How low can the lattice energy of rigid-ion KZnN be, over all crystal structures?

Ions are modelled as classical hard spheres with central point charges: K⁺ of radius 1.4 Å, Zn²⁺ of radius 0.6 Å and N³⁻ of radius 1.45 Å. Two ions that don't overlap have the energy Z_i Z_j/r, with r in Å, so the unit is e²/(4πε₀ Å), about 14.4 eV. The radii only define a model, which needn't reproduce a real compound. Bound E₀, the infimum of the Ewald energy per formula unit over all periodic arrangements with the composition KZnN, at any density and with any cell.

Bounds are rounded outwards (lower ones down, upper ones up), and the separate crystals' energies up. Gaps come from the printed bounds, as does the final percentage saved, which is rounded up.

Onsager spreads each charge over its ion's surface. By Newton's theorem no pair energy changes, and the total with the self-energies Z²/(2R) is a nonnegative field energy. So E₀ ≥ −(1/1.4 + 4/0.6 + 9/1.45)/2 ≈ −(0.7143 + 6.6667 + 6.2069)/2 ≥ −6.80. Shells of like sign may overlap, since that only lowers their repulsion. So the cations' shells can grow by δ if the anions' shrink by δ. The best δ solves 1/(1.4 + δ)² + 4/(0.6 + δ)² = 9/(1.45 − δ)², and δ = 0.24 gives E₀ ≥ −(1/1.64 + 4/0.84 + 9/1.21)/2 ≈ −(0.6098 + 4.7619 + 7.438)/2 ≥ −6.41.

The contact distances are K–K 2.8, K–Zn 2, K–N 2.85, Zn–Zn 1.2, Zn–N 2.05, N–N 2.9, and the radius ratios are 0.97 and 0.41. Each structure type (or its antitype) below has its free parameters tuned within a range and is shrunk until ions touch. Only the nearest shells are listed.
type | N around K | N around Zn | touching, to 0.5% | volume (Å³) | E, at most
PbFCl (c/a = 1.54) | 6 at 2.85–2.86, 8 at 4.68 | 4 at 2.05, 8 at 4.24 | K–N, Zn–N | 39.4 | −5.308
half-Heusler | 4 at 2.85, 12 at 5.46 | 4 at 2.85, 12 at 5.46 | K–N | 71.3 | −4.110
The first is P4/nmm (origin choice 1) with a = 3.715 and c/a = 1.535, N at (0, 1/2, 0.152), Zn at (0, 0, 0), K at (0, 1/2, 0.652). Separate crystals, (1/3) K₃N (BiF₃ type, −3.361 each) + (1/3) Zn₃N₂ (corundum type, −12.201 each), give −5.187.
The PbFCl type lies 1.102 above the better smearing bound. Overlapping shells account (from unrounded values) for 0.1% (K–K), and field energy for the rest.

More generally, replace each pair energy by a smooth h_ij(r) that is no larger beyond contact. If the matrix of Fourier transforms ĥ_ij(k) is positive semidefinite, the sum of h over all pairs and self-pairs is a sum of squares over k, so E₀ ≥ −[h_KK(0) + h_ZnZn(0) + h_NN(0)]/2. A semidefinite program takes h_ij as a Gaussian-smoothed pair energy plus a polynomial in r² times a Gaussian, and interval arithmetic verifies it. Its dual is the relaxed optimum, a set of neighbour shells (uncertified, and counted only above 0.02 neighbours) that no crystal need have. Gaps are relative to the best lattice energy found.
method | N touching K | N touching Zn | h_KK(0), h_ZnZn(0), h_NN(0) | lower bound | gap | seconds (per Gaussian width)
ionic radii | – | – | 0.714, 6.667, 6.207 | −6.80 | 28% | –
shifted radii | – | – | 0.610, 4.762, 7.438 | −6.41 | 21% | –
degree 3 | 4.34 | 8.08 | 0.616, 4.074, 7.116 | −5.903 | 11% | 0.4
degree 7 | 2.16 | 7.41 | 0.551, 4.184, 6.768 | −5.752 | 8.4% | 0.7
degree 15 | 2.06 | 7.35 | 0.547, 4.181, 6.750 | −5.739 | 8.1% | 1.4
degree 23 | 2.06 | 7.34 | 0.547, 4.180, 6.750 | −5.739 | 8.1% | 3.0
So −5.739 ≤ E₀ ≤ −5.308.

nearest shells | relaxed optimum | PbFCl type
K around K | 8.6 at 7.43, 0.93 at 10.23 | 4 at 3.15, 4 at 3.72
Zn around K | 2.51 at 3.17, 4.52 at 4.47 | 4 at 2.72, 4 at 4.16
N around K | 2.06 at 2.85, 4.74 at 4.86 | 6 at 2.85–2.86, 8 at 4.68
Zn around Zn | 8.5 at 2.22, 17.5 at 3.51 | 4 at 2.63, 4 at 3.72
N around Zn | 7.34 at 2.05, 18.8 at 3.86 | 4 at 2.05, 8 at 4.24
N around N | 12.1 at 3.07, 6.06 at 4.35 | 4 at 3.15, 4 at 3.72
Without the hard cores between like charges, the gap grows by less than a hundredth of itself.

So forming KZnN from the separate crystals above can save at most 11% of their lattice energy.